The best order of 6 unequal ions in a linear harmonic trap

6 classical particles move on the x axis: 4 of kind A (charge q = 1, trap energy 1.5x²) and 2 of kind B (charge q = 2, trap energy 0.5x²). A pair at distance r adds qq′/r. Find the order in the ground state, and enclose its energy E₀.

Bounds, including the cost of other orders, are rounded outwards (lower ones down, upper ones up), and the closest rival's energy down and its slack up. Percentages come from the printed bounds.

Clusters first. Write each trap energy as kx²/2. The k total 14, so Lagrange's identity bounds the trap energy below by Σ_pairs kk′r²/28, and each pair can be minimized alone.
pair | number | energy | best r | minimum
AA | 6 | (9/28)r² + 1/r | 1.159 | 1.2946
AB | 8 | (3/28)r² + 2/r | 2.105 | 1.4249
BB | 1 | (1/28)r² + 4/r | 3.826 | 1.5683
So E₀ ≥ 20.73. The sum of a triple's three such pair energies has the minimum (certified as below) AAA 4.333 (×4), AAB 4.329 (×12), BAB 4.427 (×4). Each pair lies in 4 triples, and dividing the total by 4 gives E₀ ≥ 21.74. The 15 clusters of 4, divided by 6, give 22.53. The 6 clusters of 5, divided by 4, give 23.17.

In a fixed order each pair energy is convex in x′ − x, so it lies above its tangent at trial positions, a constant force qq′/r². The particles then decouple. With G the net force on one from the others, minimizing kx²/2 − Gx gives E ≥ E_trial − Σ (kx − G)²/(2k) for that whole order. Take BAAAAB at −2.3, −0.9, −0.3, 0.3, 0.9, 2.3. For each later particle, a row gives the distance, the pair energy and the force on that particle.
B₁ | 1.4, 1.4286, 1.02 | 2, 1, 0.5 | 2.6, 0.7692, 0.296 | 3.2, 0.625, 0.195 | 4.6, 0.8696, 0.189
A₂ | 0.6, 1.6667, 2.778 | 1.2, 0.8333, 0.694 | 1.8, 0.5556, 0.309 | 3.2, 0.625, 0.195
A₃ | 0.6, 1.6667, 2.778 | 1.2, 0.8333, 0.694 | 2.6, 0.7692, 0.296
A₄ | 0.6, 1.6667, 2.778 | 2, 1, 0.5
A₅ | 1.4, 1.4286, 1.02
particle | G | kx | slack
B₁ | −2.2 | −2.3 | 0.0050
A₂ | −2.956 | −2.7 | 0.011
A₃ | −0.49 | −0.9 | 0.028
A₄ | 0.49 | 0.9 | 0.028
A₅ | 2.956 | 2.7 | 0.011
B₆ | 2.2 | 2.3 | 0.0050
The rows' pair energies sum to 4.6924 + 3.6806 + 3.2692 + 2.6667 + 1.4286, and the trap adds 7.9900. The minimum for BAAAAB is therefore in [23.639, 23.728].

trial for BAAAAB | lower | upper | gap/E₀
equal spacing 0.9 from −2.25, matched to the equilibrium | 16 | 27 | 46%
equilibrium rounded to 0.1 | 23.639 | 23.728 | 0.38%
equilibrium rounded to 0.01 | 23.71790 | 23.71836 | 0.0019%
equilibrium rounded to 0.001 | 23.718170 | 23.718263 | 0.00039%
Measured from the final upper bound, the cluster bounds leave 13%, 8.3%, 5.0% and 2.3%.

The closest rival, AAAABB, taken at −1.3, −0.6, −0.1, 0.5, 1.5, 2.9, has the unbalanced forces 0.488, −1.602, 1.213, 0.066, −0.051, −0.013, so it can't go below its energy less its slack, 26.509 − 0.715 = 25.794. Certifying all 9 orders (up to reflection) at their equilibria, in interval arithmetic, took 0.01 s.
rank | order | spacings | E, at least
1 | BAAAAB | 1.37, 0.62, 0.58, 0.62, 1.37 | 23.718255
2 | AAAABB | 0.64, 0.57, 0.59, 0.99, 1.40 | 26.45
3 | ABAAAB | 0.70, 0.80, 0.57, 0.61, 1.37 | 27.83
4 | AAABAB | 0.62, 0.56, 0.73, 0.71, 1.35 | 28.79
5 | AABAAB | 0.61, 0.68, 0.70, 0.60, 1.36 | 29.13
6 | ABAABA | 0.68, 0.80, 0.56, 0.80, 0.68 | 32.17
7 | AAABBA | 0.61, 0.55, 0.70, 0.93, 0.65 | 33.69
8 | AABABA | 0.60, 0.66, 0.71, 0.79, 0.67 | 33.71
9 | AABBAA | 0.58, 0.64, 0.87, 0.64, 0.58 | 35.51
The first equilibrium's energy is at most 23.718256. So 23.718255 ≤ E₀ ≤ 23.718256, and the ground state is BAAAAB. Any inequivalent order costs at least 2.7 more, about 11% of E₀.